A donor in a prolate valley and a magnetic field

The masses along x, y and z are 1, 1 and 2. In effective atomic units H = ½(p_x + A_x)² + ½(p_y + A_y)² + 0.25p_z² − 1/r, with A = 1.5(−y, x, 0) for a field B = 3. Enclose E, the second level with L_z = m = 0 and even parity under z → −z, in the 3D continuum.

Bounds are rounded outwards (lower ones down, upper ones up). Gaps and percentages come from the printed numbers.

Without the attraction the spectrum starts at E₀ = 1.5, the lowest Landau level.

Lowering every inverse mass to 0.5 and dropping the harmonic term leaves a Coulomb level with n = 2, so E ≥ −1/(2·0.5·2²) ≥ −0.2500.

To prove E ≥ ε, show that H − ε has at most one negative eigenvalue. For a share t of the kinetic energy, write H − ε = [t(p² + λ²)/2 − 1/r] + W. The bracket is diagonal in the Sturmians, which are Coulomb functions with the common exponent λ and ⟨1/r⟩ = 1. Its entries are tλn − 1, with n = radial nodes + ℓ + 1, so only the first few are negative. W is a sum of squares ‖Xψ‖². Projecting each Xψ on a few Sturmians can only lower it, and leaves a finite matrix (Bazley–Fox).

Take t = 0.5, λ = 0.71 and ε = 0.6239, so that W = 0.25|p_x − ip_y − 1.5i(x − iy)|² + 0.5625(x² + y²) + 0.000075 in this sector, where |X|² means X†X. Drop the last term, which is positive. Let c₁ to c₈ be ψ's coefficients on (nℓ) = 1s, 2s, 3s, 3d, 4s, 4d, 5s, 5d. The bracket is nonnegative on all others, and on these it gives
  −0.645c₁² − 0.29c₂² + 0.065c₃² + 0.065c₄² + 0.42c₅² + 0.42c₆² + 0.775c₇² + 0.775c₈².
Projected on n ≤ 3, the term in |p_x − ip_y − 1.5i(x − iy)|² adds
  2.1934(c₁ − 2.6765c₂ + 2.5931c₃ − 1.7351c₄ − 0.97351c₅ + 0.82903c₆ + 0.10769c₇ − 0.090099c₈)²
  + 4.3191(c₂ − 3.1134c₃ + 0.77407c₄ + 2.9391c₅ − 1.7992c₆ − 0.84963c₇ + 0.71085c₈)².
The term in x² + y² adds
  3.1432(c₁ − (3√2/2)c₂ + √3 c₃ − (√6/2)c₄ − (1/2)c₅ + (1/2)c₆)²
  + 7.8581(c₂ − √6 c₃ + (2√3/5)c₄ + (3√2/2)c₅ − (9√2/10)c₆ − (√10/5)c₇ + (√7/5)c₈)².
The sum has the diagonal 4.69, 41.7, 113, 17.7, 76.0, 29.4, 7.06, 5.18. Eliminating c₈ down to c₁ gives the pivots 5.18, 1.72, 3.88, 1.45, 4.56, 0.343, −0.057, 0.076. With only one negative pivot, E ≥ 0.6239.

Now every square is projected on n ≤ N + 1 and ℓ ≤ max ℓ + 1. The upper bound is Rayleigh–Ritz's on n ≤ N, with its own λ, and both are checked in interval arithmetic.
N | max ℓ | functions | λ | t | lower | upper | gap/binding | seconds, given λ
2 | 1 | 2 | 1.6 | 0.22 | 0.86 | 3.5 | 9.0 | 0.09
3 | 2 | 4 | 1.7 | 0.18 | 0.96 | 1.58 | 2.1 | 0.09
5 | 4 | 9 | 2 | 0.113 | 1.09 | 1.33 | 0.82 | 0.1
7 | 6 | 16 | 2 | 0.092 | 1.177 | 1.243 | 0.22 | 0.09
10 | 9 | 30 | 2.5 | 0.064 | 1.2024 | 1.220 | 0.060 | 0.1
14 | 13 | 56 | 3 | 0.049 | 1.20593 | 1.2086 | 0.0091 | 0.1
20 | 17 | 108 | 4 | 0.03 | 1.20644 | 1.20687 | 0.0015 | 0.1
28 | 21 | 198 | 5 | 0.02 | 1.206535 | 1.206611 | 2.6e-4 | 0.2
40 | 27 | 378 | 6 | 0.015 | 1.2065586 | 1.2065679 | 3.2e-5 | 0.4
55 | 35 | 684 | 8 | 0.0087 | 1.2065634 | 1.2065654 | 6.8e-6 | 1
The binding energy obeys 0.2934346 ≤ E₀ − E ≤ 0.2934366, and relative gaps use its lower end. The earlier lower bounds fall short of the best upper one by 496% (heaviest mass) and 199% (the worked projection).

At N = 28 and ε = 1.206535, W = 0.49|p_x − ip_y − 1.5i(x − iy)|² + 0.0225(x² + y²) + 0.24p_z² + 0.013465. Without the term in |p_x − ip_y − 1.5i(x − iy)|², the bound is −0.8; without x² + y², the bound is 1.191; without p_z², the bound is 0.30.

Keeping only the lowest angular momenta, at N = 28 and the same λ, with t searched afresh:
max ℓ | its weight in ψ at N = 55 (uncertified) | lower | upper
0 | 0.2437 | 0.93 | 2.8
2 | 0.5201 | 1.09 | 1.46
4 | 0.1682 | 1.187 | 1.291
6 | 0.0486 | 1.2037 | 1.239
8 | 0.0138 | 1.2056 | 1.220

The best Ritz function's moments (uncertified) are ⟨1/r⟩ ≈ 0.495, ⟨x² + y²⟩ ≈ 0.646, ⟨z²⟩ ≈ 7.15, ⟨p_x² + p_y²⟩ ≈ 1.57 and ⟨p_z²⟩ ≈ 0.751.

Other levels, bounded the same way:
sector | level | lower | upper | level − E ≥ | ≤
m = 0, odd in z | 1 | 1.01731 | 1.01732 | −0.18926 | −0.18924
m = −1, even in z | 1 | 0.71148 | 0.71153 | −0.49509 | −0.49503
m = −1, odd in z | 1 | 1.12013 | 1.12014 | −0.08644 | −0.08642
m = 0, even in z | 1 | 0.13077 | 0.13084 | −1.07580 | −1.07572

Varying B:
B | E₀ | binding at least | at most
0.9 | 0.45 | 0.24289 | 0.24291
2.1 | 1.05 | 0.27736 | 0.27738
3 | 1.5 | 0.29343 | 0.29344
4.2 | 2.1 | 0.30905 | 0.30908